Klein–Gordon levels of a spinless particle in the Deutsch potential, from both sides

In the continuum in three dimensions (ħ = c = 1, unit mass), (E − V)²ψ = (1 − ∇²)ψ with V = −0.9(1 − e^(−r))/r. Bound the lowest positive E for ℓ = 0, ℓ = 1 and ℓ = 2. Errors are relative to the binding energy 1 − E.

Bounds are rounded outwards (lower ones down, upper ones up). Errors come from the printed numbers.

In each sector, and for any φ(r), completing a square gives 1 − ∇² ≥ M = 1 + φ′ + (2ℓ + 2)φ/r − φ². A solution needs (E − V)² ≥ M somewhere, and V ≤ 0, so E ≥ inf L with L = V + √M. From above, a trial energy E < 1 is at or above the level once ⟨(E − V)²⟩ ≥ 1 + ⟨p²⟩ in some state, so any reduced radial function u gives E ≤ ⟨V⟩ + √(1 + ⟨p²⟩ − ⟨V²⟩ + ⟨V⟩²). From a simple start, and with coefficients from convex optimization, each step adds the term that does best and can be rounded and proved in interval arithmetic, with near ties going to the shorter formula. A few of the others, picked by rank, are compared with it, using unrounded and uncertified optima. The tables give L at a few radii, the lower bound's error, and the time to round and prove it. Errors are measured from the middle of a validated node count's interval.

Take ℓ = 0.
1. With φ = 0.6, M = 1.2/r + 0.64 and L ≥ 0.724, tightest at r ≈ 2.0.
2. Adding r/√(4 + r²) removes 94% of the error. That gain would be 92% as large with e^(−r) and 32% with e^(−0.2r). With φ = 0.16 + 0.477r/√(4 + r²), M = 0.32/r + 0.9744 + 1.431/√(4 + r²) − 0.15264r/√(4 + r²) − 0.227529r²/(4 + r²) − 0.477r²/(4 + r²)^(3/2) and L ≥ 0.7642, tightest at r ≈ 1.0 and 3.9.
3. Adding r e^(−5r) removes 73% of the error. That gain would be 99% as large with r/(0.04 + r²) and 5.9% with r/(25 + r²). With φ = 0.145 + 0.4878r/√(4 + r²) − 0.82r e^(−5r), M = 0.29/r + 0.978975 + 1.4634/√(4 + r²) − 0.141462r/√(4 + r²) − 0.23794884r²/(4 + r²) − 0.4878r²/(4 + r²)^(3/2) − 2.46e^(−5r) + 4.3378r e^(−5r) + 0.799992r²e^(−5r)/√(4 + r²) − 0.6724r²e^(−10r) and L ≥ 0.76621, tightest at r ≈ 1.2 and 3.5.
A node count gives 0.766968 < E < 0.766969.
step | L(0.4) | L(1.2) | L(2.4) | L(4) | L(7) | error | time
1 | 1.166 | 0.757 | 0.727 | 0.749 | 0.772 | 18% | 20 ms
2 | 0.8165 | 0.7650 | 0.7654 | 0.7643 | 0.7654 | 1.2% | 80 ms
3 | 0.76944 | 0.76623 | 0.76674 | 0.76632 | 0.76791 | 0.33% | 0.2 s
u = r e^(−0.5r) has ⟨p²⟩ = 1/4 = 0.25, ⟨V⟩ = −27/80 = −0.3375 and ⟨V²⟩ = 0.135, so the root is about 1.10856 and E ≤ 0.7711 (1.8%). u = r e^(−0.588√(r² + 1.44)) has ⟨p²⟩ ≈ 0.261096, ⟨V⟩ ≈ −0.347503 and ⟨V²⟩ ≈ 0.139465, so the root is about 1.114625 and E ≤ 0.76713 (0.069%). The Schrödinger level, near 0.7816 with its rest mass, is too high by about 6.3%.

Take ℓ = 1. As V ≥ −0.9/r, N = ½ + √(2.25 − 0.81) ≈ 1.70000 gives E ≥ N/√(N² + 0.81) ≥ 0.8837 (17%).
1. With φ = 0.445, M = 1.78/r + 0.801975 and L ≥ 0.8954, tightest at r ≈ 3.5 and ∞.
2. Adding r/(25 + r²) removes 47% of the error. That gain would be 96% as large with r e^(−0.2r). With φ = 0.3 + 1.31r/(25 + r²), M = 1.2/r + 0.91 + 6.55/(25 + r²) − 0.786r/(25 + r²) − 4.3361r²/(25 + r²)² and L ≥ 0.8977, tightest at r ≈ 4.9.
3. Adding r/√(4 + r²) removes 77% of the error. That gain would be 92% as large with r/(0.04 + r²). With φ = 0.2 + 0.4r/(25 + r²) + 0.2143r/√(4 + r²), M = 0.8/r + 0.96 + 1.0715/√(4 + r²) − 0.08572r/√(4 + r²) − 0.04592449r²/(4 + r²) + 2/(25 + r²) − 0.16r/(25 + r²) − 0.2143r²/(4 + r²)^(3/2) − 0.17144r²/((25 + r²)√(4 + r²)) − 0.96r²/(25 + r²)² and L ≥ 0.89967, tightest at r ≈ 2.4 and 7.4.
A node count gives 0.90025842 < E < 0.90025843.
step | L(1) | L(3.1) | L(5.2) | L(8.1) | L(10) | error | time
1 | 1.0379 | 0.8959 | 0.8976 | 0.8997 | 0.8999 | 4.9% | 20 ms
2 | 0.9560 | 0.8980 | 0.8978 | 0.9016 | 0.9059 | 2.6% | 60 ms
3 | 0.92739 | 0.89999 | 0.90003 | 0.89971 | 0.90008 | 0.59% | 0.1 s
u = r² e^(−0.43r) has ⟨p²⟩ = 0.1849, ⟨V⟩ ≈ −0.1846565 and ⟨V²⟩ ≈ 0.0414110, so the root is about 1.0851668 and E ≤ 0.90052 (0.26%). u = r² e^(−0.446√(r² + 1.44)) has ⟨p²⟩ ≈ 0.18484248, ⟨V⟩ ≈ −0.18506385 and ⟨V²⟩ ≈ 0.04114743, so the root is about 1.08533114 and E ≤ 0.9002673 (0.0089%).

Take ℓ = 2. As V ≥ −0.9/r, N = ½ + √(6.25 − 0.81) ≈ 2.83238 gives E ≥ N/√(N² + 0.81) ≥ 0.95304 (0.89%).
1. With φ = 0.313, M = 1.878/r + 0.902031 and L ≥ 0.9497, tightest at r ≈ 3.6 and ∞.
2. Adding r/(25 + r²) removes 96% of the error. That gain would be 99% as large with r/(10 + r). With φ = 0.296 + 0.245r/(25 + r²), M = 1.776/r + 0.912384 + 1.715/(25 + r²) − 0.14504r/(25 + r²) − 0.550025r²/(25 + r²)² and L ≥ 0.95332, tightest at r ≈ 4.3 and 12.
3. Adding r e^(−0.2r) removes 63% of the error. That gain would be 62% as large with r/(100 + r²). With φ = 0.289 + 0.489r/(25 + r²) − 0.00947r e^(−0.2r), M = 1.734/r + 0.916479 − 0.06629e^(−0.2r) + 0.00736766r e^(−0.2r) − 0.0000896809r²e^(−0.4r) + 3.423/(25 + r²) − 0.282642r/(25 + r²) + 0.00926166r²e^(−0.2r)/(25 + r²) − 1.217121r²/(25 + r²)² and L ≥ 0.953404, tightest at r ≈ 4.7, 8.4 and 17.
A node count gives 0.95345266 < E < 0.95345267.
step | L(4) | L(6.8) | L(10) | L(15) | L(20) | error | time
1 | 0.9502 | 0.9532 | 0.9540 | 0.9535 | 0.9530 | 8.1% | 20 ms
2 | 0.95336 | 0.95351 | 0.95335 | 0.95339 | 0.95359 | 0.29% | 70 ms
3 | 0.953471 | 0.953416 | 0.953412 | 0.953409 | 0.953433 | 0.10% | 0.2 s
u = r³ e^(−0.31r) has ⟨p²⟩ = 0.0961, ⟨V⟩ ≈ −0.0927078 and ⟨V²⟩ ≈ 0.0102161, so the root is about 1.0461733 and E ≤ 0.953466 (0.029%). u = r^2.97 e^(−0.311r) has ⟨p²⟩ ≈ 0.09868683, ⟨V⟩ ≈ −0.09392499 and ⟨V²⟩ ≈ 0.01050067, so the root is about 1.04738153 and E ≤ 0.9534566 (0.0085%).

Without the node counts, the best bounds above put the steps from one of these levels to the next between 0.1325 and 0.1341, and between 0.05313 and 0.05379.